Weighted clusters for the spin-1 bilinear-biquadratic model on the Kekulé honeycomb lattice, J = (1, 0.3), b = −1

Spins 1 sit on the infinite Kekulé honeycomb lattice. Its 2D cell has six sites (A1 to A6), and A6(0,−1) is A6 shifted by (0,−1) cells. Each cell's nine bonds form two symmetry classes:
class 1, J₁ = 1: A1–A2, A1–A4, A2–A3, A3–A6, A4–A5, A5–A6 (making hexagons)
class 2, J₂ = 0.3: A1–A6(0,−1), A2–A5(1,−1), A3–A4(1,0) (making dimers)
H = Σ J [Sᵢ·Sⱼ + b (Sᵢ·Sⱼ)²] counts each bond once, with b = −1 and ħ = 1. Bound the ground-state energy per site, e.

Bounds are rounded outwards (lower ones down, upper ones up). Unless stated otherwise, gaps and percentages come from the printed numbers.

Let c₁, c₂ be the means of ⟨S·S⟩ over each class and q₁, q₂ those of ⟨(S·S)²⟩ over each class. Then e = c₁ + 0.15 c₂ − q₁ − 0.15 q₂. One bond has S·S = −2, −1, 1 at total spin 0, 1, 2, with levels −6, −2, 0 in class 1; −1.8, −0.6, 0 in class 2. Term by term, e ≥ −6 − (1/2) × 1.8 = −6.9000.

Any state bounds e from above. These repeat a unit along the given cell vectors, perhaps with commuting or disjoint gates on top, so that interval arithmetic can evaluate them on the infinite lattice.
optimized unit | repeated by | e ≤
six unentangled spins | (1,0) (0,1) | −3.45 + 10⁻⁶
three 6-site clusters | (1,1) (1,−2) | −4.3462
one 6-site cluster joined by three 2-site gates | (1,0) (0,1) | −4.3462

For Anderson's cluster bound, spread one cell's total couplings, 6 for c₁, 0.9 for c₂, −6 for q₁ and −0.9 for q₂, over the matching terms in a cluster, to make an operator W. Averaged over its symmetry copies, ⟨W⟩ = 6e in the ground state, so e ≥ λ/6 for its lowest eigenvalue λ. The weights can be tuned, and other terms added with weights that cancel over equivalent places, since neither changes that average. These are six of 32 clusters tried with tuned weights, each the best trade-off of bound and simplicity in its size range, except III, picked as a weaker contrast:
I, A1 with its three neighbours: A1, A6(0,−1), A2, A4
II, a class-2 bond with three of its four neighbours: A1, A6(0,−1), A4, A2, A5(0,−1)
III, a hexagon: A1, A4, A3(−1,0), A2(−1,0), A5(0,−1), A6(0,−1)
IV, A1 with its three neighbours and three further sites: A1, A6(0,−1), A2, A4, A3, A5, A6
V, A1 with two of its three neighbours and five further sites: A1, A2, A4, A3, A5, A6, A3(−1,0), A5(1,−1)
VI, A1 with its three neighbours and five further sites: A1, A6(0,−1), A2, A4, A3, A5, A6, A3(−1,0), A5(1,−1)

The table has certified lower bounds on e, with the number of free weights in brackets. The gap is from a row's best bound to the best trial state's energy, relative to 2.8129, that state's depth below the infinite-temperature energy −23/15.
cluster | sites | bonds by class | equal weights | tuned weights | added pair terms | added four-site terms | gap | seconds
I | 4 | 2+1 | −4.6839 | none free | none free | none free | 12% | <0.1
II | 5 | 3+1 | −5.1326 | −4.6790 (4) | −4.6719 (8) | −4.6719 (9) | 12% | <0.1
III | 6 | 3+3 | −6.2103 | none free | none free | none free | 66% | <0.1
IV | 7 | 6+1 | −4.5422 | −4.4817 (4) | −4.4661 (12) | −4.4648 (29) | 4.2% | 0.7
V | 8 | 6+2 | −4.4575 | −4.4464 (4) | −4.4323 (16) | −4.4307 (61) | 3.0% | 16
VI | 9 | 6+3 | −4.4553 | −4.4403 (6) | −4.4313 (24) | not run | 3.0% | 9
On V, tuned weights close 10% of the gap from −4.4575, added pair terms 13% and added four-site terms 1.4%. The 5 sites of II beat the 6 of III by 1.5384.

Number the sites of V from 1 to 8. Each row's terms share its weight evenly.
for | terms | equal weight | mean in a ground state of that W | tuned weight
c₁ | 1–2, 1–3 | 2 | −1.310 | 3.1
c₁ | 2–4, 3–5 | 2 | −1.271 | 2
c₁ | 4–6, 5–6 | 2 | −1.350 | 0.9
c₂ | 2–8, 3–7 | 0.9 | −0.839 | 0.9
q₁ | 1–2, 1–3 | −2 | 2.704 | −2.7
q₁ | 2–4, 3–5 | −2 | 2.655 | −2.2
q₁ | 4–6, 5–6 | −2 | 2.791 | −1.1
q₂ | 2–8, 3–7 | −0.9 | 2.031 | −0.9
Equal weights let q₁ be 2.655 on 2–4 but 2.791 on the equivalent 4–6. Tuning gives these two terms the weights −1.1 and −0.55, and both means become 2.727 in a mixture of the tuned W's lowest states. For total Sᶻ = 0, 1, 2, 3, 4, W's lowest levels are −26.6779, −26.6779, −26.6779, −24.7592, −23.4297, and no other sector goes below the least of them. With these rounded weights, interval Cholesky factorization proves W ≥ −26.6780, so e ≥ −4.4464.

That optimum still tells apart operators that the lattice makes equivalent. Added terms equalize the sets (a), (b) and (c) in turn, each the best of up to four tried, using five of the twelve further free weights.
set | added terms | mean just before its turn | weight
(a) | S·S on 2–7, 3–8 | −0.580 | 0.7
(a) | S·S on 6–7, 6–8 | −0.658 | −0.7
(b) | S·S on 1–6 | −0.826 | −1
(b) | S·S on 2–5, 3–4 | −0.732 | 1
(c) | S·S on 1–4, 1–5 | 0.744 | 0.8
(c) | S·S on 2–3 | 0.738 | −0.2
(c) | S·S on 2–6, 3–6 | 0.733 | −1.7
(c) | S·S on 4–5 | 0.753 | 1.1
The eight earlier weights are now 3.4, 2.1, 0.5, 0.9, −3.1, −2.8, −0.1, −0.9. With this rounding, W ≥ −26.6122, so e ≥ −4.4354, a gain of 0.011. With unrounded weights, the three steps bring 26%, 48% and 26% of the gain. The table's −4.4323 comes from a separate certificate, with all 16 free weights tuned to seven decimals.

The best lower bound is the table's entry for V with added four-site terms, whose certificate isn't printed. So −4.4307 ≤ e ≤ −4.3462, which is 0.8962 to 0.9807 below the unentangled state's −3.45. Diagonalizing 12 sites with periods (1,0) (1,−2) gives an uncertified −4.4570, which the lower bound rules out for the infinite lattice.
uncertified mean | optimum of cluster V | best trial state | difference × coefficient in e
c₁ | −1.3258 | −1.3366 | −0.0108
c₂ | −0.6393 | −0.0204 | 0.0928
q₁ | 2.7411 | 2.8048 | −0.0637
q₂ | 1.7858 | 1.3453 | 0.0661
The last column adds up to 0.0844, which differs from cluster V's gap of 0.0845 owing to rounding.

Retuning cluster V, without added terms, at other values of b gives these bounds, beside its uncertified means:
b | e ≥ | c₁ | c₂ | q₁ | q₂
−1.75 | −6.7289 | −1.27 | −0.62 | 2.78 | 1.87
−1.5 | −5.9644 | −1.29 | −0.66 | 2.77 | 1.88
−1.25 | −5.2031 | −1.30 | −0.70 | 2.75 | 1.90
−0.75 | −3.6962 | −1.34 | −0.81 | 2.69 | 1.95
−0.5 | −2.9559 | −1.36 | −0.88 | 2.64 | 1.97
0 | −1.5291 | −1.38 | −0.99 | 2.44 | 1.99
Used as a trial state at another b, the original ground state has energy e + (q₁ + 0.15 q₂)(b + 1), which can't be below that row's bound. Since e ≤ −4.3462, b = 0 gives q₁ + 0.15 q₂ ≥ (−1.5291 + 4.3462)/1 ≥ 2.817 and b = −1.75 gives q₁ + 0.15 q₂ ≤ (−6.7289 + 4.3462)/(−0.75) ≤ 3.177.